Quantum Max Cut on a graph with 7 vertices and 9 edges

On 7 qubits, hᵢⱼ = (1 − SWAPᵢⱼ)/2 projects on a singlet. Bound the top eigenvalue λ of Σ hᵢⱼ over the 9 edges 1–2, 1–6, 2–3, 3–4, 3–5, 4–5, 5–6, 5–7, 6–7.

Bounds are rounded outwards (lower ones down, upper ones up). Percentages come from the printed bounds, and the share of λ that the matching achieves is rounded down.

Any state's score bounds λ from below. A maximum cut, {1,3,5,7} | {2,4,6}, misses 3–5, 5–7, and scores 7/2 as a product state. Singlets on the matching 1–6, 3–4, 5–7 leave 1/4 on the other edges, and score 3 + 6/4 = 4.5.

From above, a star of d edges has Σh ≤ (d+1)/2, so the positive parts of 2⟨h⟩ − 1 form a fractional matching. Its dual, yᵢ + yⱼ ≥ 1 with y = 1/2 on every vertex, gives λ ≤ (9 + 3.5)/2 = 6.25.

Squares of Hermitian operators are nonnegative, and expand by h² = h and {hᵢⱼ, hᵢₖ} = (hᵢⱼ + hᵢₖ − hⱼₖ)/2. Images are under (1 2)(3 6)(4 7).
  (6 − 2h₁₂ − 5h₁₆)² = 36 − 15h₁₂ − 30h₁₆ − 5h₂₆, weight 1, 2 images
  (3 − 2(h₃₄ + h₃₅ + h₄₅))² = 9 − 6(h₃₄ + h₃₅ + h₄₅), weight 5, 2 images
The weighted sum is ≥ 0, with constant 2×36 + 2×5×9 = 162. Dropping non-edges, each coefficient of −h should reach 30:
  1–2: 2×15 = 30
  1–6, 2–3: 30
  3–4, 6–7: 5×6 = 30
  3–5, 5–6: 5×6 = 30
  4–5, 5–7: 5×6 = 30
So λ ≤ 162/30 = 5.4.

Diagonalization certifies 5.08085 ≤ λ ≤ 5.08086. Measured from the lower end, the stars are 23% off and these squares 6.3%. At level k of a hierarchy, a semidefinite program finds the best sum of squares of degree-k polynomials in Paulis or swaps:
  Pauli level 1 (12 moments): λ ≤ 6.6804, 31% off
  swap level 1 (69 moments): λ ≤ 5.1785, 1.9% off
  Pauli level 2 (69 moments): λ ≤ 5.1162, 0.70% off
  swap level 2 (125 moments, 0.7 s): λ ≤ 5.08086, <0.001% off

Uncertified ⟨h⟩ at swap level 1 (in brackets, the top eigenstate), for one edge of each symmetry class: 0.59 (0.58) on 1–2, 0.83 (0.83) on 1–6, 0.49 (0.43) on 3–4, 0.32 (0.32) on 3–5, 0.67 (0.67) on 4–5. The relaxation puts 7.546 on the 21 pairs within {1…7}, where a total spin ≥ 1/2 allows (7 − 1)(7 + 3)/8 = 7.5. That constraint alone gives 5.1752, closing 3% of the gap.

Total spin 7/2 scores 0. For each lower total spin S, the top eigenvalue, and its bound from swap level 1 with ⟨hS²⟩ = S(S+1)⟨h⟩ imposed:
  S = 5/2, irrep [6,1], dimension 7 − 1 = 6: x/2 ≈ 2.599, where x³ − 10x² + 29x − 21 = 0; bound 2.600
  S = 3/2, irrep [5,2], dimension 21 − 7 = 14: 4.216; bound 4.314
  S = 1/2, irrep [4,3], dimension 35 − 21 = 14: 5.081; bound 5.150
Only S = 1/2 has a bound reaching λ.

By the printed squares alone, the matching achieves 4.5/5.4 ≥ 83.3% of λ.